Making a bootstrap see the offset charge of a loop of four Josephson junctions

Superconducting islands 1, 2 and 3 and the ground, 0, are joined by the junctions 1–0 (two pairs at a time), 1–2, 2–3 (area 2) and 3–0. A junction of the default area, 1, has capacitance C and Josephson energy 0.5, in units of e²/2C. A further capacitance C joins 1–0. H = 4(n − g)ᵀc⁻¹(n − g) + V, where c is the capacitance matrix in units of C, nⱼ = −i ∂/∂φⱼ counts Cooper pairs, with no cut-off, the offset charges are g = (0.1, 0.5, 0), and
  V = −0.5 cos φ₃ − 0.5 cos 2φ₁ − 0.5 cos(φ₁ − φ₂) − cos(φ₂ − φ₃).
Bound the ground energy E₀.

Bounds, including those on the charging energy, ε and the shift, are rounded outwards (lower ones down, upper ones up). Gaps and percentages come from the printed numbers.

Here c = [3, −1, 0; −1, 3, −2; 0, −2, 3], so the charging energy at g = 0 is (5n₁² + 6n₁n₂ + 4n₁n₃ + 9n₂² + 12n₂n₃ + 8n₃²)/3. With the offsets it is (25n₁² + 30n₁n₂ + 20n₁n₃ + 45n₂² + 60n₂n₃ + 40n₃² − 20n₁ − 48n₂ − 32n₃ + 13)/15. With uⱼ = exp(iφⱼ), n − g has the same commutators as n, so squares alone can't prove more than the ground energy at g = 0. But charges are integers, which makes each of these products P nonnegative:
  n₁(n₁ − 1), n₂(n₂ − 1), n₃(n₃ − 1), (n₁ + n₂)(n₁ + n₂ − 1), (n₁ + n₃)(n₁ + n₃ − 1), (n₂ + n₃)(n₂ + n₃ − 1), (n₁ − n₃)(n₁ − n₃ − 1), (n₁ − n₂)(n₁ − n₂ + 1), (n₂ − n₃)(n₂ − n₃ − 1), (n₁ + n₂ + n₃)(n₁ + n₂ + n₃ − 1)

Subtracting
  0.3n₂(n₂ − 1) + 1.2(n₂ + n₃)(n₂ + n₃ − 1) + 0.4(n₁ + n₂ + n₃)(n₁ + n₂ + n₃ − 1)
leaves the charging energy (38n₁² + 36n₁n₂ + 16n₁n₃ + 33n₂² + 24n₂n₃ + 32n₃² − 28n₁ − 39n₂ − 16n₃ + 26)/30, which is at least 0.4685 for all real n. Its offset can only raise the energy, so E₀ ≥ 0.4685 + min ε, where ε is the local energy of any exp F under (38n₁² + 36n₁n₂ + 16n₁n₃ + 33n₂² + 24n₂n₃ + 32n₃²)/30 + V. Take
  F = 0.33 cos φ₃ + 0.09 cos 2φ₁ + 0.32 cos(φ₁ − φ₂) + 0.38 cos(φ₂ − φ₃)
  ∂₁F = −0.18 sin 2φ₁ − 0.32 sin(φ₁ − φ₂)
  ∂₂F = 0.32 sin(φ₁ − φ₂) − 0.38 sin(φ₂ − φ₃)
  ∂₃F = −0.33 sin φ₃ + 0.38 sin(φ₂ − φ₃)
  ε = (−35551 − 12540 cos φ₂ − 22200 cos φ₃ − 6600 cos 2φ₁ − 5760 cos(φ₁ + φ₂) − 6688 cos(φ₁ − φ₃) − 19000 cos(φ₁ − φ₂) − 72100 cos(φ₂ − φ₃) + 8712 cos 2φ₃ + 2376 cos(2φ₁ + φ₃) − 2376 cos(2φ₁ − φ₃) − 2112 cos(φ₁ − φ₂ + φ₃) + 2112 cos(φ₁ − φ₂ − φ₃) + 12540 cos(φ₂ − 2φ₃) + 3078 cos 4φ₁ + 5760 cos(3φ₁ − φ₂) + 3420 cos(2φ₁ + φ₂ − φ₃) − 3420 cos(2φ₁ − φ₂ + φ₃) + 8960 cos(2φ₁ − 2φ₂) + 6688 cos(φ₁ − 2φ₂ + φ₃) + 14801 cos(2φ₂ − 2φ₃))/150000
A sum of squares proves ε ≥ −0.96, so E₀ ≥ −0.4915. On the charge states (0, 0, 0), (0, 0, 1), (0, 1, −1), (0, 1, 0), (0, 2, −1), (1, 0, 0),
  H = [13/15, −0.25, −0.5, 0, 0, 0; −0.25, 1.4, 0, −0.5, 0, 0; −0.5, 0, 22/15, −0.25, 0, 0; 0, −0.5, −0.25, 2/3, −0.5, −0.25; 0, 0, 0, −0.5, 49/15, 0; 0, 0, 0, −0.25, 0, 1.2],
and the vector (0.45, 0.5, 0.37, 1, 0.16, 0.25) gives E₀ ≤ 0.19.

Level L imposes ⟨O†O⟩ ≥ 0 on products of up to L of V's exponentials, or up to L − 1 and one charge, and ⟨O†PO⟩ ≥ 0 on products of up to L − 1. The duals are checked exactly. The gap is the distance to the best upper bound, relative to the shift E₀(g) − E₀(0) ≈ 0.447.

L | free moments | lower bound without P | with P | gap | seconds
1 | 41 | −0.67 | −0.42 | 1.1 | 0.07
2 | 468 | −0.3903 | 0.0234 | 0.10 | 16

A trial state with all |nⱼ| ≤ 9 gives E₀ ≤ 0.069. At g = 0, the last bound without P and a similar trial state put E₀(0) in [−0.3903, −0.3779], so the shift lies in [0.4013, 0.4593].

kept at level 2 (selected cases) | lower bound | part of the full gain
no P | −0.3903 | 0%
only ⟨P⟩ ≥ 0 | −0.1103 | 67.7%
only single islands' P | −0.2897 | 24.3%
only P = n₁(n₁ − 1) | −0.3783 | 2.9%
only P = n₂(n₂ − 1) | −0.2996 | 21.9%
only P = n₃(n₃ − 1) | −0.3903 | 0%
only P = (n₁ + n₂)(n₁ + n₂ − 1) | −0.3222 | 16.5%
only P = (n₁ + n₃)(n₁ + n₃ − 1) | −0.3883 | 0.5%
only P = (n₂ + n₃)(n₂ + n₃ − 1) | −0.0992 | 70.4%
only P = (n₁ + n₂ + n₃)(n₁ + n₂ + n₃ − 1) | −0.2080 | 44.1%
everything | 0.0234 | 100%

The last optimum without P has ⟨n⟩ = g, and its least ⟨P⟩ is ⟨(n₂ + n₃)(n₂ + n₃ − 1)⟩ = −0.21, which no integer charge allows.

As the first offset varies:

g₁ | E₀, from level 2 and a trial state
0 | [0.030, 0.079]
0.2 | [0.009, 0.051]
0.3 | [−0.004, 0.037]
0.4 | [−0.009, 0.031]